Spectral gap of a quantum graph with eight vertices and 14 wires

The wires are AB, AC, AH, BG, CD, DH of length 1; AD, CF, EF, FG of length 2; BC, DE, DG, EH of length 4. The Hamiltonian is −d²/dx², with ψ continuous and outgoing slopes that add up to zero at each vertex, so λ₁ = 0. Bound the gap λ₂. Does deleting a wire raise it or lower it?

Bounds are rounded outwards (lower ones down, upper ones up). Percentages and ratios come from the printed bounds.

No single cut disconnects the graph, so rearrangement compares it with a ring of the same length 30: λ₂ ≥ π²/225 ≥ 0.0438.

From above, take ψ linear on each wire, with A = −3, B = −6, C = −3, D = −1, E = 11, F = 2, G = −5, H = 0.

wire | ℓ | ∫ψ′² | ∫ψ | ∫ψ²
AB | 1 | 9 | −9/2 | 21
AC | 1 | 0 | −3 | 9
AD | 2 | 2 | −4 | 26/3
AH | 1 | 9 | −3/2 | 3
BC | 4 | 9/4 | −18 | 84
BG | 1 | 1 | −11/2 | 91/3
CD | 1 | 4 | −2 | 13/3
CF | 2 | 25/2 | −1 | 14/3
DE | 4 | 36 | 20 | 148
DG | 4 | 4 | −12 | 124/3
DH | 1 | 1 | −1/2 | 1/3
EF | 2 | 81/2 | 13 | 98
EH | 4 | 121/4 | 22 | 484/3
FG | 2 | 49/2 | −3 | 38/3
all | 30 | 176 | 0 | 1880/3

Its mean is zero, so λ₂ ≤ 176/(1880/3) = 66/235 ≤ 0.2809.

On all such functions, ∫ψ′² − 0.27∫ψ² has the diagonal (3.05, 1.71, 2.03, 1.92, 0.1, 0.96, 1.12, 1.71) and the off-diagonals −1.045 for ℓ = 1, −0.59 for ℓ = 2 and −0.43 for ℓ = 4. Of its pivots 3.05, 1.35, 1.21, 0.239, −0.673, 3.56, 0.253, 1.54, one is negative, so these functions' gap exceeds 0.27. The rest of a general ψ vanishes at the vertices, adds its energy without a cross term, and costs at least π²/16. By Cauchy–Schwarz, 1/λ₂ ≤ 1/0.27 + 16/π², so λ₂ ≥ 0.1877. Dividing the wires into equal elements, the same two arguments give:

length | nodes | lower | upper | width/upper | time
1 | 24 | 0.2190 | 0.2241 | 2.3% | 1 ms
1/2 | 54 | 0.2197 | 0.2210 | 0.59% | 3 ms
1/4 | 114 | 0.21993 | 0.22025 | 0.15% | 8 ms
1/8 | 234 | 0.219974 | 0.220052 | 0.035% | 40 ms

On a wire of length ℓ, a solution of energy k² is fixed by its end values, which allows an exact count. The number of levels below k² is Σ⌊kℓ/π⌋ plus the number of negative Gaussian pivots of the vertex matrix with diagonal Σ cot kℓ and off-diagonals −1/sin kℓ.

Here every kℓ is below π, so only the pivots count.

k | pivots, A to H | count
0.46902 | 6.65, 2.90, 2.53, 0.485, −2.16, 6.00, 0.062, 0.046 | 1
0.46903 | 6.65, 2.90, 2.53, 0.485, −2.16, 5.99, 0.061, −0.0044 | 2

The count alone gives 0.2199797 ≤ λ₂ ≤ 0.2199892, and its lower bound is 5.0 times the first one.

Deleting a wire removes both a connection and some length. The same count is repeated for each wire.

deleted | trial ψ at its vertices | new λ₂ ≥ | new λ₂ ≤ | change of midpoint
DE | −1, 11 | 0.22056 | 0.22057 | +0.26%
EH | 11, 0 | 0.23305 | 0.23306 | +5.9%
EF | 11, 2 | 0.14152 | 0.14153 | −36%
FG | 2, −5 | 0.17533 | 0.17534 | −20%
CF | −3, 2 | 0.19427 | 0.19428 | −12%
DG | −1, −5 | 0.22903 | 0.22904 | +4.1%
AB | −3, −6 | 0.18462 | 0.18463 | −16%
AH | −3, 0 | 0.18676 | 0.18677 | −15%
BC | −6, −3 | 0.24719 | 0.24720 | +12%
AD | −3, −1 | 0.21883 | 0.21884 | −0.52%
CD | −3, −1 | 0.20495 | 0.20496 | −6.8%
BG | −6, −5 | 0.19808 | 0.19809 | −10%
DH | −1, 0 | 0.21169 | 0.21170 | −3.8%
AC | −3, −3 | 0.22195 | 0.22196 | +0.90%

Among these, the largest rise is 12%, for BC, and the largest fall is 36%, for EF.